Weighted cluster bounds for the Hubbard model on the strained honeycomb lattice at n = 1

Spin-½ electrons move on an infinite two-dimensional lattice with sites A and B in each cell. Each cell's bonds, with the far end's cell offset in brackets, are of two types:
  α (zigzag chains): B–A(1,0), B–A(0,1), with t = 1
  β (between chains): A–B, with t = 2
Each site has three bonds.

  H = −Σ_bonds t T_ij + Σ_sites (U/2) q_i²,

with T_ij = Σ_σ (c†_iσ c_jσ + h.c.) and q_i = n_i − 1. Here U = 4. There is n = 1 electron per site, and e is the ground-state energy per site. How well do clusters of 2 to 8 sites, and stars, bound e from below?

Bounds are rounded outwards (lower ones down, upper ones up), and levels are rounded down unless marked “about”; a tiny safety margin can shift even round values. Unless stated otherwise, gaps and percentages come from the printed numbers.

Single bonds. Sharing each site's terms equally among its bonds writes H as a sum of two-site operators h.
  α, 2 per cell: h = −T_12 + (2/3)(q_1² + q_2²). Its covalent and even ionic singlets form [[0, −2], [−2, 4/3]]. With N = 0 to 4 electrons the lowest levels are 4/3, −1/3, 2/3 − (2/3)√10 ≥ −1.4416, −1/3 and 4/3.
  β, 1 per cell: h = −2 T_12 + (2/3)(q_1² + q_2²). Its covalent and even ionic singlets form [[0, −4], [−4, 4/3]]. The levels are 4/3, −4/3, 2/3 − (2/3)√37 ≥ −3.3886, −4/3 and 4/3.
The minima add, so e ≥ [2 × (−1.4416) − 3.3886]/2 = −3.1359.

Stars. Give each site its own terms and half of each of its bonds. Its neighbours then enter through a single orbital 2, with hopping ½√(Σt²).
  Σt² = 2 × 1² + 2², so h = −√1.5 T_12 + 2 q_1², with lowest levels 2, 1 − 0.5√10 ≥ −0.5812, 1 − √7 ≥ −1.6458, 1 − 0.5√10 ≥ −0.5812 and 2 for N = 0 to 4.
So e ≥ 2 × (−1.6458)/2 = −1.6458.

Upper bounds come from trial states. Uncorrelated sites, filled at random so as to minimize just the on-site terms, have energy 0. A Hartree–Fock state (local spins up to 0.17, hardly any net spin) gives e ≤ −1.2750. Separate strips holding 8/9 of the bonds, in matrix-product states of bond dimension 120, give e ≤ −1.4022. A gap is the distance from a lower bound to −1.4022, relative to the energy 1.4022 gained over the uncorrelated sites.

Anderson's clusters. Averaging a ground state over the lattice's symmetries keeps its energy and gives equivalent terms equal means. All sites are equivalent. So if a cluster operator h has the same total coefficient, for each type of term, as one cell of H, then 2e = ⟨h⟩, which is at least the lowest level λ of h over all sectors of particle number and Sᶻ. Particle–hole symmetry makes a chemical potential unnecessary. A cluster's means refer to the lowest state of h, or to a mixture if there are several. The table gives the lower bound on e when each total is shared equally, and when the shares are optimized. Sites are named by position, so B10 is site B of cell (1,0).
row | sites | shape | bonds | largest sector | equal weights | optimized | gap | seconds
(a) | A00 B00 A01 | path | 1α 1β | 9 | −2.1026 | −2.0001 | 43% | <0.1
(b) | A00 B00 A01 B01 | path | 1α 2β | 36 | −2.0408 | −1.9618 | 40% | <0.1
(c) | A00 B00 A01 A10 | star | 2α 1β | 36 | −1.8972 | −1.6389 | 17% | <0.1
(d) | A01 B01 A10 B10 A11 | path | 2α 2β | 100 | −1.9341 | −1.8983 | 35% | <0.1
(e) | A00 B00 A01 B01 A10 | tree | 2α 2β | 100 | −1.8559 | −1.6362 | 17% | 0.2
(f) | B00 A01 B01 A10 B10 A11 | 6-ring | 4α 2β | 400 | −1.8882 | −1.8700 | 33% | 0.2
(g) | A01 B01 A02 B10 A11 B11 | tree | 3α 2β | 400 | −1.8113 | −1.6162 | 15% | 0.3
(h) | A00 B00 A01 B01 A10 B10 A11 | 6-ring, one dangling site | 4α 3β | 1225 | −1.7279 | −1.6268 | 16% | 1
(i) | A01 B01 A02 B02 B10 A11 B11 | tree | 3α 3β | 1225 | −1.7796 | −1.6141 | 15% | 1
(j) | A00 B00 A01 B01 A10 B10 A11 B11 | 6-ring, two dangling sites | 4α 4β | 4900 | −1.6579 | −1.6235 | 16% | 3
(k) | A01 B01 A02 A10 B10 A11 B11 A20 | tree | 4α 3β | 4900 | −1.7638 | −1.6050 | 14% | 8
With equal weights (d), (f) and (k) each lose to some smaller cluster. Optimized, (c) with 4 sites beats every equal-weight row. At equal size, optimized (g) beats (f), (i) beats (h) and (k) beats (j) despite having fewer bonds.

Number the sites as listed, from 1. Row (a) has bonds α 23, β 12. Its optimized weights round to
  h = −2 T_23 − 2 T_12 + 4 q_2².
With 0, 1, 2, … electrons the lowest levels are about 4.00, −1.46, −4.000, −4.000, −4.000, −1.46, 4.00. The proved minimum gives e ≥ −4.0001/2 ≥ −2.0001.

Row (e) has bonds α 23 25, β 12 34. Its optimized weights round to
  h = −1.03 T_23 − 0.97 T_25 − 1.94 T_12 − 0.06 T_34 + 0.61 q_1² + 3.27 q_2² + 0.13 q_3² + 0.02 q_4² − 0.03 q_5².
The levels are about 4.00, −0.64, −3.06, −3.21, −3.270, −3.273, −3.270, −3.21, −3.06, −0.64, 4.00. The proved minimum gives e ≥ −3.2726/2 = −1.6363. A separate certificate, not shown, has less rounded coefficients, and its own minimum over all particle numbers gives −1.6362.

Row (g) has bonds α 23 25 45, β 12 56. Its optimized weights round to
  h = −0.97(T_23 + T_45)/2 − 1.03 T_25 − 2(T_12 + T_56)/2 + 0.69(q_1² + q_6²)/2 + 3.34(q_2² + q_5²)/2 − 0.03(q_3² + q_4²)/2.
The levels are about 4.00, 0.87, −1.49, −2.44, −3.227, −3.228, −3.233, −3.228, −3.227, −2.44, −1.49, 0.87, 4.00. The proved minimum gives e ≥ −3.2326/2 = −1.6163. A separate certificate with less rounded coefficients gives −1.6162.

Row (i) has bonds α 23 26 56, β 12 34 67. In its certificate, h is the sum over rows of the coefficient times the average of the operators.
operators | equal share | mean at equal shares (uncertified) | optimized coefficient, rounded
T_ij on α bonds, total −2:
  T_23 | 1/3 | 0.80 | −0.5
  T_26 | 1/3 | 0.69 | −1.03
  T_56 | 1/3 | 1.24 | −0.47
T_ij on β bonds, total −2:
  T_12 | 1/3 | 1.57 | −1.01
  T_34 | 1/3 | 1.68 | −0.01
  T_67 | 1/3 | 1.24 | −0.98
q_i², total 4:
  q_1² | 1/7 | 0.31 | 0.41
  q_2² | 1/7 | 0.38 | 1.62
  q_3² | 1/7 | 0.35 | 0.03
  q_4² | 1/7 | 0.31 | −0.01
  q_5² | 1/7 | 0.23 | −0.02
  q_6² | 1/7 | 0.39 | 1.58
  q_7² | 1/7 | 0.23 | 0.39
The levels are about 4.00, 0.92, −1.41, −2.39, −3.194, −3.232, −3.232, −3.232, −3.232, −3.232, −3.194, −2.39, −1.41, 0.92, 4.00. The proved minimum gives e ≥ −3.2320/2 = −1.6160. A separate certificate with less rounded coefficients gives −1.6141. Equal weights let ⟨T_56⟩ exceed ⟨T_26⟩ by 0.55, and the optimum brings both to about 0.74. Site 4 ends up nearly unused.

Reweighting (i) gains 0.1655, or 44% of its gap at equal weights. By the unrounded bounds of separate runs, reweighting only q_i² gives 37% of that gain and only T_ij gives 22%.

The gap 0.2119 of (i) splits among the terms of H by the difference of their uncertified means:
term | coefficient per site | mean in the bound | in the best trial state | part of the gap
T_ij on α bonds | −1 | 0.7419 | 0.3412 | 0.401
T_ij on β bonds | −1 | 1.5483 | 1.6785 | −0.130
q_i² | 2 | 0.3381 | 0.3087 | −0.059

Result: −1.6050 ≤ e ≤ −1.4022, a gap of 14%. The lower bound comes from row (k), by a separate certificate that is not shown. The best mean-field energy found, −1.2750, is too high by 0.1272 to 0.3300.